21 + 5 unequal charges on the sphere S² with the inverse-cube repulsion 1/r³

26 classical particles lie on the unit sphere in ℝ³: 21 of kind A with charge q = 1 and 5 of kind B with charge q = 10. A pair at chord distance r has the energy qq′ times 1/r³. Enclose the lowest total energy E₀.

Bounds are rounded outwards (lower ones down, upper ones up). Unless stated otherwise, gaps come from the printed bounds.

With t = x·y = 1 − r²/2, two unit charges have f(t) = 1/(2 − 2t)^(3/2). The zonal polynomials of S² are P₁ = t, P₂ = (3t² − 1)/2, P₃ = (5t³ − 3t)/2, P₄ = (35t⁴ − 30t² + 3)/8, … By the addition theorem, Σ_ij z_i z_j P_k(t_ij) ≥ 0 for any weights z.

First take z = q. Then any h = Σ c_k P_k ≤ f with c₁, c₂, … ≥ 0 gives E₀ ≥ [5041c₀ − 521h(1)]/2, as Σq = 71 and Σq² = 521. That is the Delsarte–Yudin problem for M = 5041/521 ≈ 9.676 equal particles. If their low multipoles vanished, a particle's partners would have Σ t^j = M⟨t^j⟩ − 1, with the uniform average ⟨t^j⟩, that is −1, 2.2252, −1, 0.9351, −1, … The best h of degree m touches f at the nodes t of their Gauss or Radau rule, with weights w, and proves 260.5 Σ w f. The table uses the unrounded t and w.
m | t (w) | f(t) | lower bound
1 | −0.115 (8.68) | 0.3002 | 678
2 | −1 (2.06), 0.160 (6.62) | 0.1250, 0.4589 | 858
3 | −0.673 (3.81), 0.321 (4.87) | 0.1634, 0.6315 | 963
4 | −1 (0.43), −0.591 (3.61), 0.338 (4.63) | 0.1250, 0.1761, 0.6568 | 972

A single h touches f at the same t for all pairs, whatever their charges. Instead give pairs of the kinds a and b their own h_ab = c_ab + Σ G_k[a, b] P_k ≤ f. If the matrices G_k are positive semidefinite, each multipole term T_k = ½ Σ_ij q_i q_j G_k[a_i, a_j] P_k(t_ij) is nonnegative, and E is a constant plus Σ_pairs qq′(f − h_ab) + Σ T_k. A certificate of degree 4, checked in interval arithmetic, is
h_AA = 0.8929 + 2.16 P₁ + 2.327 P₂ + 1.997 P₃ + 1.062 P₄
h_AB = 0.7909 + 1.352 P₁ + 1.111 P₂ + 0.622 P₃ + 0.197 P₄
h_BB = 0.6038 + 0.847 P₁ + 0.531 P₂ + 0.2 P₃ + 0.037 P₄
The G_k pass an exact positivity test, with determinants 0.0016, 0.0013, 0.013, 0.00049. The constant is qq′c_ab for each pair, less ½q² Σ_k G_k[a, a] for each particle:
E₀ ≥ 210 × 0.8929 + 1050 × 0.7909 + 1000 × 0.6038 − 10.5 × 7.546 − 250 × 1.615 = 1138.771.

Semidefinite programs give the best certificates. The middle columns are the dual optimum's nearest shell with at least 0.05 partners, as t (partners), and are uncertified.
degree | A around A | A around B | B around B | lower bound | seconds
1 | 0.064 (20) | −0.062 (21) | −0.205 (4) | 688 | 0.08
2 | 0.404 (13.53) | 0.235 (17.01) | 0.015 (2.95) | 891 | 0.1
4 | 0.726 (8.09) | 0.49 (9.55) | 0.115 (2.63) | 1140 | 0.2
6 | 0.809 (4.25) | 0.553 (9.87) | 0.029 (2.25) | 1222.7 | 0.2
9 | 0.831 (2.99) | 0.613 (8.2) | −0.105 (3.33) | 1265.2 | 0.3
15 | 0.83 (2.98) | 0.616 (8.08) | −0.104 (3.32) | 1266.0 | 0.5
24 | 0.831 (2.96) | 0.615 (8.1) | −0.09 (2.66) | 1266.17 | 0.9

The best of 800 numerical descents (point group C2v) has its nearest pairs in these ranges (up to four in a row).
pairs | t (partners) | energy of all such pairs
A around A | 0.86 to 0.75 (3.24), 0.62 (0.19), 0.52 to 0.29 (3.62), 0.19 (0.1) | 236.632
A around B | 0.65 to 0.58 (7.2), 0.32 (0.4), 0.23 to 0.08 (4.4), −0.33 to −0.45 (4) | 748.423
B around B | 0.17 (0.8), −0.11 (0.8), −0.18 (1.6), −0.93 (0.8) | 291.107
So 1266.17 ≤ E₀ ≤ 1276.17. Relative to the upper bound, the gap is 24% with a single h of degree 4, and with matrices 46% at degree 1, 30% at 2, 11% at 4, 4.2% at 6, 0.86% at 9, 0.80% at 15 and 0.78% at 24.

From unrounded values, the last gap comes from T₂ (16%), f − h on AA pairs (16%), f − h on AB pairs (12%), f − h on BB pairs (10%) and other terms, each no larger (46% in all). In the degree-24 certificate, the top eigenvectors of G₁, G₂, …, times the charges, weight a B 4.9, 3.68, 2.5, 1.37, 0.38, −0.47, −1.09, −1.45 times as much as an A, against the charge ratio 10.